A particle on a graph of five sites and five bonds with four leads

A particle hops with amplitude −1 along the bonds 1–2, 2–3, 2–4, 3–4, 4–5, and along semi-infinite chains: one at site 3, one at site 4 and two at site 5. The graph's sites have energies ε, and the chains' sites 0. Is the bottom of the spectrum, E₀, a bound state below the band edge −2?
  (a) ε = (2, 1, 1, 3, 0)
  (b) ε = (1, 0, 1, 0, 0)
  (c) ε = (1, 1, 0, 0, 0)
  (d) ε = (1, 0, 1, 0, 1)

Bounds are rounded outwards (lower ones down, upper ones up). Percentages come from the rounded numbers as printed.

(a) No hopping is positive, so for any positive ψ, H minus the ratios Hψ/ψ is a sum of squares. The least ratio is therefore a lower bound, even if ψ is not normalizable. Let ψ change by a factor x with each step out along a chain, where the ratio is then −x − 1/x. With x = 5/6 and ψ = (2, 7, 8, 10, 27), Hψ on the graph is
  4 − 7 = −3, 7 − 2 − 8 − 10 = −13, 8 − 7 − 10 − 20/3 = −47/3, 30 − 7 − 8 − 27 − 25/3 = −61/3, −10 − 45 = −55
The least ratio is −55/27 there and −61/30 outside, so E₀ ≥ −55/27 ≥ −2.0371.

For an upper bound, take x = 5/6 and ψ = (0, 1, 1, 2, 6). A chain at site i has the amplitudes ψᵢx, ψᵢx², …, which add ψᵢ²x²/(1 − x²) to the squared norm and −2ψᵢ²x/(1 − x²) to the energy. Over the chains Σψᵢ² = 77, so ⟨H⟩ = [−2(1 + 2 + 2 + 12) + 1 + 1 + 12 − 77·(60/11)]/[42 + 77·(25/11)] = −440/217 ≤ −2.0276. As that is below −2, the particle binds.

Hence −2.0371 ≤ E₀ ≤ −2.0276, a gap of 34% of the trial state's binding energy (2.0276 − 2 = 0.0276). Numerically (uncertified) E₀ ≈ −2.03108, so the lower bound has 63% of the slack.

(b) With x = 1/2 and ψ = (3, 9, 7, 12, 8), Hψ is
  3 − 9 = −6, −3 − 7 − 12 = −22, 7 − 9 − 12 − 7/2 = −35/2, −9 − 7 − 8 − 6 = −30, −12 − 8 = −20
The least ratio is −5/2 there and −5/2 outside, so E₀ ≥ −5/2 = −2.5.

For an upper bound, take x = 1/2 and ψ = (2, 6, 5, 9, 6). Over the chains Σψᵢ² = 178, so ⟨H⟩ = [−2(12 + 30 + 54 + 45 + 54) + 4 + 25 − 178·(4/3)]/[182 + 178·(1/3)] = −1795/724 ≤ −2.4792. As that is below −2, the particle binds.

Hence −2.5 ≤ E₀ ≤ −2.4792, a gap of 4.3% of the trial state's binding energy (2.4792 − 2 = 0.4792). Numerically E₀ ≈ −2.4823, so the lower bound has 85% of the slack.

(c) With x = 1/2 and ψ = (3, 10, 14, 18, 12), Hψ is
  3 − 10 = −7, 10 − 3 − 14 − 18 = −25, −10 − 18 − 7 = −35, −10 − 14 − 12 − 9 = −45, −18 − 12 = −30
The least ratio is −5/2 there and −5/2 outside, so E₀ ≥ −5/2 = −2.5.

For an upper bound, take x = 1/2 and ψ = (1, 5, 7, 9, 6). Over the chains Σψᵢ² = 202, so ⟨H⟩ = [−2(5 + 35 + 45 + 63 + 54) + 1 + 25 − 202·(4/3)]/[192 + 202·(1/3)] = −971/389 ≤ −2.4961. As that is below −2, the particle binds.

Hence −2.5 ≤ E₀ ≤ −2.4961, a gap of 0.79% of the trial state's binding energy (2.4961 − 2 = 0.4961). Numerically E₀ ≈ −2.49863, so the upper bound has 65% of the slack.

(d) With x = 6/11 and ψ = (5, 17, 14, 22, 10), Hψ is
  5 − 17 = −12, −5 − 14 − 22 = −41, 14 − 17 − 22 − 84/11 = −359/11, −17 − 14 − 10 − 12 = −53, 10 − 22 − 120/11 = −252/11
The least ratio is −41/17 there and −157/66 outside, so E₀ ≥ −41/17 ≥ −2.4118.

For an upper bound, take x = 1/2 and ψ = (2, 7, 6, 9, 4). Over the chains Σψᵢ² = 149, so ⟨H⟩ = [−2(14 + 42 + 63 + 54 + 36) + 4 + 36 + 16 − 149·(4/3)]/[186 + 149·(1/3)] = −1682/707 ≤ −2.3790. As that is below −2, the particle binds.

Hence −2.4118 ≤ E₀ ≤ −2.3790, a gap of 8.7% of the trial state's binding energy (2.379 − 2 = 0.379). Numerically E₀ ≈ −2.3837, so the lower bound has 86% of the slack.